Temple and Schur bounds for Mn₄ as a square

All 4 sites are Mn³⁺ (s = 2). H = Σ J Sᵢ·Sⱼ over 4 bonds (model values, cm⁻¹):
J = 7 on 1–4
J = 6 on 1–2
J = −4 on 2–3, 3–4
Bound E(S), the lowest energy of total spin S, and find the ground state's spin.

Bounds are rounded outwards (lower ones down, upper ones up), and the squared elements w and the terms of Schur's sum are rounded up. Errors and differences come from the printed numbers.

With S(…) summing spins, H is H₀ = 6 S₁·S(2,4) − 4 S(1,2,4)·S₃ plus V = 4 S₁·S₃ + S₁·S₄. If S(2,4) and S(1,2,4) have spins a and b, H₀ has Kambe's levels ε = −3 a(a+1) + 5 b(b+1) − 2 S(S+1) − 6. Piece by piece,
  S₁·S(3,4) ≥ −2×(4 + 1) = −10
  3 S₁·S₃ ≥ −3×2×(2 + 1) = −18
Pairs in several pieces get their full J: 3 + 1 = 4 on 1–3. So V ≥ −10 − 18 = −28.

By Weyl, a sector's nth level is at least its nth ε − 28; ρ is this bound for n = 2. Its first Kambe state has ⟨H⟩ = η ≥ E, where each bond of V adds J × projection factors × the dot product of the groups it joins. V's squared elements w to other states follow from 6j symbols, and only nonzero ones are listed. Temple gives E ≥ η − Σw/(ρ − η) if η < ρ. The Schur complement gives E ≥ L if L < ρ and Σ w/(ε − 28 − L) ≤ η − L.

S = 4, 15 multiplets: (a, b) = (4, 2) at ε = −76, (3, 2) at −52, (4, 3) at −46, (2, 2) at −34, …
  η = −76 + 4×(−2/3)×4 + 1×(1/2)×(−10) = −275/3, between −91.667 and −91.666, and ρ = −80.
  To (3, 2) at −52: w < 1.286
  To (4, 3) at −46: w = 4²×500/63 < 127
  Temple: E ≥ −91.667 − 128.286/11.666 ≥ −102.67.
  Schur: L = −97.22 works, as 1.286/17.22 + 127/23.22 ≤ 0.075 + 5.47 = 5.545 ≤ 5.553.

S = 5, 10 multiplets: (a, b) = (4, 3) at ε = −66, (3, 3) at −42, (4, 4) at −26, (2, 3) at −24, …
  η = −66 + 4×(−1/12)×6 + 1×(1/2)×(−7) = −71.5, and ρ = −70.
  To (3, 3) at −42: w < 2.67858
  To (4, 4) at −26: w = 4²×33/4 = 132
  Temple: E ≥ −71.5 − 134.67858/1.5 ≥ −161.29, worse than Weyl's −94.
  Schur: L = −77.48 works, as 2.67858/7.48 + 132/23.48 ≤ 0.3581 + 5.62181 = 5.97991 ≤ 5.98.

S = 3, 17 multiplets: (a, b) = (4, 2) at ε = −60, (3, 1) at −56, (2, 1) at −38, (3, 2) at −36, …
  η = −60 + 0 + 1×(1/2)×(−10) = −65, and ρ = −84.
  To (3, 2) at −36: w < 1.286
  To (4, 3) at −30: w = 4²×60/7 < 137.2
  Temple fails, as η ≥ ρ.
  Schur: L = −84.01 works, as 1.286/20.01 + 137.2/26.01 ≤ 0.065 + 5.275 = 5.34 ≤ 19.01. Only L < ρ stops L from rising, although V doesn't couple the first state to the second.

S = 6, 6 multiplets: (a, b) = (4, 4) at ε = −50, (3, 4) at −26, (2, 4) at −8, (4, 5) at 0, …
  η = −50 + 4×(3/20)×8 + 1×(1/2)×(−3) = −46.7, and ρ = −54.
  To (3, 4) at −26: w < 3.536
  To (4, 5) at 0: w = 4²×1764/275 < 102.7
  Temple fails, as η ≥ ρ.
  Schur: L = −54.83 works, as 3.536/0.83 + 102.7/26.83 ≤ 4.261 + 3.828 = 8.089 ≤ 8.13.

Diagonalization certifies −94.6619 ≤ E(4) ≤ −94.6618. Errors from that upper end, relative to η − E ≈ −91.666 + 94.6618 = 2.9958, with Schur and Ritz keeping the lowest Kambe states exactly:
  Weyl: ≥ −104 (312%)
  Temple: ≥ −102.67 (267%)
  1 state: ≥ −97.22 (85%), ≤ −91.666 (100%)
  2 states: ≥ −97.18 (84%), ≤ −91.70 (98.9%)
  3 states: ≥ −94.715 (1.8%), ≤ −94.53 (4.4%)
  6 states: ≥ −94.710 (1.6%), ≤ −94.54 (4.1%)
  9 states: ≥ −94.6622 (0.013%), ≤ −94.6604 (0.047%)
Second-order perturbation theory, −91.666 − 1.286/24 − 127/30 ≈ −95.95, is too low by 43% of η − E.

For other spins Weyl gives E(2) ≥ −76 from (4, 2), E(1) ≥ −68 from (4, 2), E(0) ≥ −64 from (4, 2), and no less for the rest. So S = 4 is lowest, by between −84.01 + 94.6618 = 10.6518 and −71.5 + 94.6619 = 23.1619 cm⁻¹.